²⁴Mg in the p1/2–s1/2–d5/2 shell model with a contact force

²⁴Mg is modelled as six protons and six neutrons outside an inert ¹²C core, in the finite basis of the orbits 0p1/2, 1s1/2 and 0d5/2 at ε = 0, 3.1 and 3.9 MeV. They interact only through the contact force −C b³ δ(r₁ − r₂), for oscillator orbitals of length b, with C = 50 MeV. Bound the ground-state energy E, the lowest of 5,406 levels.

Bounds are rounded outwards (lower ones down, upper ones up). Gaps come from the printed numbers, and each set of other percentages is rounded to sum to 100%, counting any unlisted rest.

Diagonal elements of the interaction V, in MeV:
p1/2–p1/2, J = 0, 1: −1.32, −1.32
p1/2–s1/2, J = 0, 1: −1.46, −0.97 (T = 0) and 0, −0.49 (T = 1)
p1/2–d5/2, J = 2, 3: −1.85, −1.06 (T = 0) and 0, −0.79 (T = 1)
s1/2–s1/2, J = 0, 1: −2.03, −2.03
s1/2–d5/2, J = 2, 3: −0.40, −0.99 (T = 0) and −0.60, 0 (T = 1)
d5/2–d5/2, J = 0…5: −2.50, −1.36, −0.57, −0.76, −0.24, −1.19
Between J = 0 pairs in p1/2, s1/2, d5/2, V ≈ [−1.32, −0.73, −1.60; −0.73, −2.03, −0.86; −1.60, −0.86, −2.50].

Average over all determinants of protons (p1/2)² (s1/2)² (d5/2)², neutrons (p1/2)² (s1/2)² (d5/2)². Pair counts times means of the unrounded V, isospin 0 then 1, are 3·(−1.3228) + 3·(−1.3228) for p1/2–p1/2, 4·(−1.0913) + 12·(−0.3638) for p1/2–s1/2, 4·(−1.3889) + 12·(−0.4630) for p1/2–d5/2, 3·(−2.0338) + 3·(−2.0338) for s1/2–s1/2, 4·(−0.7441) + 12·(−0.2480) for s1/2–d5/2 and (7/3)·(−1.0715) + (11/3)·(−0.5000) for d5/2–d5/2. With Σε = 28, this centroid gives E ≤ −22.26.

H is the sum over 66 pairs of V + (ε₁ + ε₂)/11, whose lowest eigenvalues, with their (J, T), are at least −3.737 (0⁺, 1), −2.232 (1⁺, 0), −1.498 (2⁻, 0), −1.176 (1⁺, 0), −1.174 (0⁻, 0), −0.912 (0⁺, 1) and −0.807 (3⁺, 0). So E ≥ 66·(−3.737) ≥ −246.65. By Yang's bound one pair state holds at most 12·10/(2·20) = 3 pairs, so filling the multiplets gives E ≥ 9·(−3.737) + 9·(−2.232) + 15·(−1.498) + 9·(−1.176) + 3·(−1.174) + 9·(−0.912) + 12·(−0.807) ≥ −108.19.

Minimizing ⟨H⟩ over two-body density matrices that obey necessary conditions gives a lower bound. Coupled to good angular momentum, the matrix has 30 entries. D, Q and G require ⟨O†O⟩ ≥ 0 for O = aa, a†a† and a†a, and T1 and T2 require ⟨O†O + OO†⟩ ≥ 0 for a†a†a† and a†a†a, in blocks labelled by the rank, parity and isospin of O. Where a row's optimum clearly violates a block not yet imposed, one is named.
conditions | blocks, largest size | E ≥ | gap | violated eigenvalue | time
D | 16, 3 | −246.63 | 3133% | G(1⁺, 0): −10 | 20 ms
DQ | 32, 3 | −107.05 | 1122% | G(1⁺, 0): −2.6 | 30 ms
DG | 36, 3 | −33.17 | 57% | Q(1⁺, 0): −0.13 | 40 ms
DQG | 52, 3 | −32.25 | 44% | T2(7/2⁺, 1/2): −0.15 | 50 ms
+T1 | 75, 8 | −31.40 | 32% | T2(7/2⁺, 1/2): −0.080 | 80 ms
+T2 | 102, 24 | −29.69 | 7.1% | – | 0.3 s
From above, Hartree–Fock (0.1 s) gives −25.63 and diagonalization in the better parity sector (2,718 states, 0.2 s) gives −29.20. So −29.69 ≤ E ≤ −29.20 MeV, with the lower bound from the +T2 row, whose own certificate isn't printed. Gaps to that upper bound are shares of 6.94 MeV, the trial state's gain below the centroid.

In the trial state, the DQG certificate's squares make up its gap of 3.05 MeV (G 67%, Q 33%). Of its 20 G blocks, these matter most. Listed, from unrounded values, are the lowest eigenvalue at the DQ optimum, the MeV lost if the block is dropped, its squares' value in the trial state, and the main transitions in its leading square.
block | eigenvalue | loss | value | transitions
(0⁺, 1) | 0.96 | 8.4 | 0.06 | 46% p1/2→p1/2, 41% d5/2→d5/2, 13% s1/2→s1/2
(1⁺, 0) | −2.64 | 2.9 | 0.07 | 77% d5/2→d5/2, 22% p1/2→p1/2
(3⁺, 0) | −2.64 | 2.9 | 0.16 | 88% d5/2→d5/2, 9% d5/2→s1/2
(1⁺, 1) | −0.59 | 1.6 | 0.79 | 42% s1/2→s1/2, 37% d5/2→d5/2, 21% p1/2→p1/2
(2⁺, 0) | −2.50 | 1.1 | 0.25 | 72% d5/2→s1/2, 27% s1/2→d5/2
(3⁻, 0) | −2.13 | 0.77 | 0.11 | 90% d5/2→p1/2, 10% p1/2→d5/2
(3⁺, 1) | −0.59 | 0.51 | 0.46 | 50% d5/2→s1/2, 38% d5/2→d5/2, 12% s1/2→d5/2
(1⁻, 0) | −2.02 | 0.20 | 0.06 | 89% s1/2→p1/2, 11% p1/2→s1/2

The orbits' occupations (uncertified), and the number of pairs in the fullest J = 0 isotriplet, with I the total spin:
optimum | p1/2 | s1/2 | d5/2 | pairs | ⟨I²⟩
DQ | 2.85 | 2.42 | 6.73 | 28.55 | −289.2
DQG | 3.81 | 3.02 | 5.18 | 3.71 | 0.0
+T1 | 3.75 | 3.42 | 4.83 | 3.57 | 0.0
+T2 | 3.83 | 3.61 | 4.56 | 3.35 | 0.5
Hartree–Fock | 4.00 | 3.83 | 4.17 | 3.00 | 11.0
diagonalization | 3.85 | 3.65 | 4.50 | 3.33 | 0

The lowest level of each of these spins, with the same H, has these two lower bounds and upper bound:
I | DQG | +T2 | E ≤
0 | −32.25 | −29.40 | −29.20
2 | −31.94 | −29.30 | −27.36
4 | −31.12 | −28.09 | −26.14
6 | −29.69 | −26.06 | −23.25
8 | −27.61 | −22.96 | −22.63
10 | −23.74 | −14.40 | −14.36
These figures can't order I = 2 against I = 0. Above the I = 0 level, I = 4 lies at 1.11 to 3.26, I = 6 lies at 3.14 to 6.15 and I = 8 lies at 6.24 to 6.77 MeV, and I = 10 lies above it too.